Pairing of 12 active spin-½ fermions in an evenly spaced ladder of 6-fold levels: quasi-spin bounds

The model keeps six levels at ε = 0, 1, 2, 3, 4, 5 (in model units), with room for Ω = 3, 3, 3, 3, 3, 3 time-reversed pairs. All 12 spin-½ fermions are paired (seniority 0). With p_j pairs in level j, and S₊ = Σ S_j₊ creating a pair in any state,
H = 2 p₂ + 4 p₃ + 6 p₄ + 8 p₅ + 10 p₆ − G S₊S₋, G = 0.4.
Bound the lowest energy E in this sector.

Bounds are rounded outwards (lower ones down, upper ones up), and the terms that go into them to the safe side. Gaps come from the printed numbers, unless stated otherwise.

The levels are quasi-spins 3/2, 3/2, 3/2, 3/2, 3/2, 3/2, with S_j₊S_j₋ = p_j(Ω_j − p_j + 1). The Fermi sea p = (3, 3, 0, 0, 0, 0) gives E ≤ 6 − 0.4·(3·1 + 3·1) = 3.6. The total quasi-spin is ≤ 9, so its Casimir gives S₊S₋ ≤ 6·13 = 78 and E ≥ 6 − 0.4·78 = −25.2. The state φ that attains 78 fills each level to 1/3, and has energy (1/3)·90 − 31.2 ≤ −1.20.

Schur complement. The state φ draws 6 of 18 places without replacement, so its energy variance is (6·12/17)·[660/18 − (90/18)²] ≤ 49.412. Orthogonal to φ the quasi-spin is ≤ 8, so S₊S₋ ≤ 5·12 and H ≥ 6 − 0.4·60 = −18. The lower root of (−1.2 − E)(−18 − E) = 49.412 gives E ≥ −20.56.

Pair vibrations (RPA). Close the lowest two levels, with six pairs and energy 6. Let b = S_j₋/√Ω_j above and S_j₊/√Ω_j below. Then b†b is at most the number of excitations and [b, b†] ≤ 1, so Bogoliubov's sum of squares for true bosons, if stable, still bounds H from below. Give the bosons the coupling 0.11, and bound the other 0.29 of G by the Casimir. The modes solve
3/z + 3/(z − 2) + 3/(4 − z) + 3/(6 − z) + 3/(8 − z) + 3/(10 − z) = 1/0.11.
At z = 2.886 the left side is at most 1.0396 + 3.3861 + 2.6930 + 0.9634 + 0.5867 + 0.4218 < 1/0.11, so this chemical potential is stable, and the roots below that are ≤ 0.34 and 2.886. Their shifts from the closed levels give the zero-point energy, so E ≥ 6 − (0.34 − 0) − (2.886 − 2) − 0.29·78 ≥ −17.85.

Two-level pieces. Write H as a sum of five pieces, each with one step of the spectrum and a share of G, so that E is at least the sum of their minima. With q pairs above level k, a piece is tridiagonal in q, for two quasi-spins that Perron–Frobenius makes maximal.
k | piece | quasi-spins | q | lowest ≥
1 | 2 q − 0.084 S₊S₋ | 3/2, 15/2 | 3 to 6 | 1.743
2 | 2 q − 0.12 S₊S₋ | 3, 6 | 0 to 6 | −3.261
3 | 2 q − 0.112 S₊S₋ | 9/2, 9/2 | 0 to 6 | −4.755
4 | 2 q − 0.076 S₊S₋ | 6, 3 | 0 to 6 | −3.960
5 | 2 q − 0.008 S₊S₋ | 15/2, 3/2 | 0 to 3 | −0.486
Piece 1 has diagonal (2.472, 3.632, 5.128, 6.96) and off-diagonal −0.084·(12, √220, √180). Shifted by −1.743, its pivots are 0.729, 0.495, 0.250, 0.14 > 0.
Piece 2 has diagonal (−0.72, −0.64, −0.08, 0.96, 2.48, 4.48, 6.96) and off-diagonal −0.12·(√72, √220, √360, √432, 20, √252). Shifted by 3.261, its pivots are 2.54, 2.21, 1.75, 1.26, 0.795, 0.497, 2.9 > 0.
Piece 5 has diagonal (−0.48, 1.536, 3.584, 5.664) and off-diagonal −0.008·(√180, √220, 12). Shifted by 0.486, its pivots are 0.00600, 0.102, 3.93, 6.1 > 0.
Summing all five, E ≥ −10.72.

Barta. No off-diagonal element of H is positive, so E is at least the least local energy Hψ/ψ of any ψ > 0. With the amplitude Π x_j^p_j on each placement of the 6 pairs, Hψ/ψ = Σ 2ε_j p_j − G[6 + (Σ p_j/x_j)(Σ (Ω_j − p_j) x_j)]. For x = 1, 0.782, 0.534, 0.421, 0.351, 0.298, the five lowest of the 336 fillings p and the highest are
(0, 0, 3, 3, 0, 0): 30 − 0.4·(6 + 12.744·7.293) ≥ −9.58
(0, 0, 0, 3, 3, 0): 42 − 0.4·(6 + 15.673·7.842) ≥ −9.57
(3, 3, 0, 0, 0, 0): 6 − 0.4·(6 + 6.837·4.812) ≥ −9.56
(3, 0, 3, 0, 0, 0): 12 − 0.4·(6 + 8.618·5.556) ≥ −9.56
(0, 0, 0, 0, 3, 3): 54 − 0.4·(6 + 18.615·8.211) ≥ −9.54
(0, 3, 0, 0, 0, 3): 36 − 0.4·(6 + 13.904·6.918) ≥ −4.88
So E ≥ −9.58.

The projected BCS state (S₁₊ + 0.73 S₂₊ + 0.52 S₃₊ + 0.39 S₄₊ + 0.31 S₅₊ + 0.25 S₆₊)⁶|0⟩/6! has a squared norm of about 15.8, the t⁶ coefficient of (1 + t)³ (1 + 0.5329 t)³ (1 + 0.2704 t)³ (1 + 0.1521 t)³ (1 + 0.0961 t)³ (1 + 0.0625 t)³. It has ⟨p⟩ ≈ 2.04, 1.55, 1.02, 0.654, 0.441, 0.299 and, from unrounded values, Σ 2ε_j⟨p_j⟩ ≤ 17.6181 and ⟨S₊S₋⟩ ≥ 63.3669, so E ≤ 17.6181 − 0.4·63.3669 ≤ −7.728. Barta's least and greatest local energies Hψ/ψ for a converged ψ > 0 (336 components, 30 ms) give −7.744 ≤ E ≤ −7.743, with ⟨p⟩ ≈ 2.04, 1.55, 1.03, 0.654, 0.428, 0.294. That upper bound is a gain of 11.343 on the sea, of which this projected state misses 0.13%.

The column G = 0.4 gives the gap from each lower bound above to −7.743, as a share of that gain. The other two use their own gains, and retuned, unrounded bounds.
method | G = 0.1 | G = 0.4 | G = 1.6 | time
Casimir | 2807% | 154% | 24% | <1 ms
Schur | 2903% | 113% | 3.6% | <1 ms
bosons | 33% | 89% | 16% | 0.2 s
two-level pieces | 342% | 26% | 1.2% | 0.1 s
Barta | 263% | 16% | 0.67% | 30 ms